Orientation of ¹¹B³⁵Cl in 30 kV/cm

Treat ¹¹B³⁵Cl as a rigid linear rotor with B = 20.28 GHz. A static field of 30 kV/cm acts on its dipole of 1.57 D (B3LYP/def2-TZVPPD). The coupling is 0.5034 GHz per D·kV/cm. In units of B, rounded, with constants dropped and nuclear spin ignored,

H = J² − 1.17 cos θ,

where θ is the angle between axis and field. The angular momentum J has projection M = 0 on the field. Bound the lowest energy E in this sector, and its ⟨cos θ⟩. All claims are about this model, not about experiment.

Bounds, including derived ones and the tabulated min U and max U, are rounded outwards (lower ones down, upper ones up). Slacks come from the printed numbers.

Put c = cos θ and write the state's θ dependence as f(c). Then H takes f to −(1 − c²)f″ + 2cf′ + (−1.17c)f. Dropping the derivatives gives E ≥ −1.17, from c = 1. The field-free state f = 1 has ⟨c⟩ = 0 and ⟨c²⟩ = 1/3, so E ≤ 0.0000.

For f = exp(∫W dc) the local energy is

U = −1.17c + 2cW − (1 − c²)(W′ + W²),

and Barta's inequalities put E between its least and greatest values on [−1, 1]. The least is concave in W, so finding a good polynomial W is a convex problem.

W = 0.5 gives U = −0.25 − 0.17c + 0.25c², with minimum −0.2789 at c = 0.34.

W = 0.544 − 0.0713c gives U ≈ −0.22464 − 0.00443c + 0.07695c² − 0.07757c³ + 0.00508c⁴, with minima −0.2247 at c = 0.03 and −0.2246 at c = 1.

W = 0.55488 − 0.0954c + 0.0203c² gives U ≈ −0.212492 + 0.005031c − 0.009937c² − 0.020798c³ + 0.031217c⁴ − 0.003873c⁵ + 0.000412c⁶, with minima −0.21410 at c = −0.33 and −0.21409 at c = 0.72.

In the table, Ritz's upper bound uses a polynomial f of one degree more than W. Degree 25 gives E ≤ −0.21194594, which is 0.212 below the field-free state's energy. Slack is the distance from min U up to that bound, relative to 0.212. The moments are those of the dual optimum, an uncertified distribution on the lowest points of U.

degree of W | min U | slack | max U | Ritz | ⟨c⟩ | ⟨c²⟩ | time
0 | −0.279 | 32% | 0.17 | −0.2067 | 0.407 | 0.166 | 30 ms
1 | −0.225 | 6.2% | −0.06 | −0.211921 | 0.358 | 0.340 | 50 ms
2 | −0.2142 | 1.1% | −0.171 | −0.21194591 | 0.343 | 0.367 | 70 ms
3 | −0.21239 | 0.21% | −0.200 | −0.21194594 | 0.340 | 0.372 | 90 ms
5 | −0.211960 | 0.0066% | −0.21144 | −0.21194594 | 0.339 | 0.374 | 100 ms
7 | −0.21194634 | 0.00019% | −0.211927 | −0.21194594 | 0.339 | 0.374 | 200 ms

The state of degree 25 has ⟨c⟩ = 0.339 and ⟨c²⟩ = 0.374. Altogether −0.21194634 ≤ E ≤ −0.21194594, or about −4.298 GHz for ¹¹B³⁵Cl. Ritz's bound is at least as close as Barta's in every row. The constant W = 1.17/2 would make U flat, and the bound exact, if the cos²θ coupling were W² ≈ 0.342 in place of 0.

E is concave in the coupling x = 1.17 of cos θ, with slope −⟨cos θ⟩. Lower bounds on either side (each from its own W), with the Ritz bound at x (rounded up), therefore enclose the slope. W of degree 0 gives E ≥ −0.02 at x = 0.17 and E ≥ −0.77 at 2.17, so (−0.02 + 0.21)/1 ≤ ⟨cos θ⟩ ≤ (−0.21 + 0.77)/1, or 0.19 ≤ ⟨cos θ⟩ ≤ 0.56. W of degree 1 gives E ≥ −0.128 at x = 0.87 and E ≥ −0.342 at 1.47, so (−0.128 + 0.211)/0.3 ≤ ⟨cos θ⟩ ≤ (−0.211 + 0.342)/0.3, or 0.27 ≤ ⟨cos θ⟩ ≤ 0.44. W of degree 7 gives E ≥ −0.208572 at x = 1.16 and E ≥ −0.215344 at 1.18, so (−0.208572 + 0.211945)/0.01 ≤ ⟨cos θ⟩ ≤ (−0.211945 + 0.215344)/0.01, or 0.3373 ≤ ⟨cos θ⟩ ≤ 0.3399. The mean dipole of ¹¹B³⁵Cl along the field is between 0.5295 and 0.5337 D.

Gaps and ratios use the printed bounds unless stated. Intermediate decimals and uncertified values are each rounded from full precision. The final lower bound is the table's at degree 7.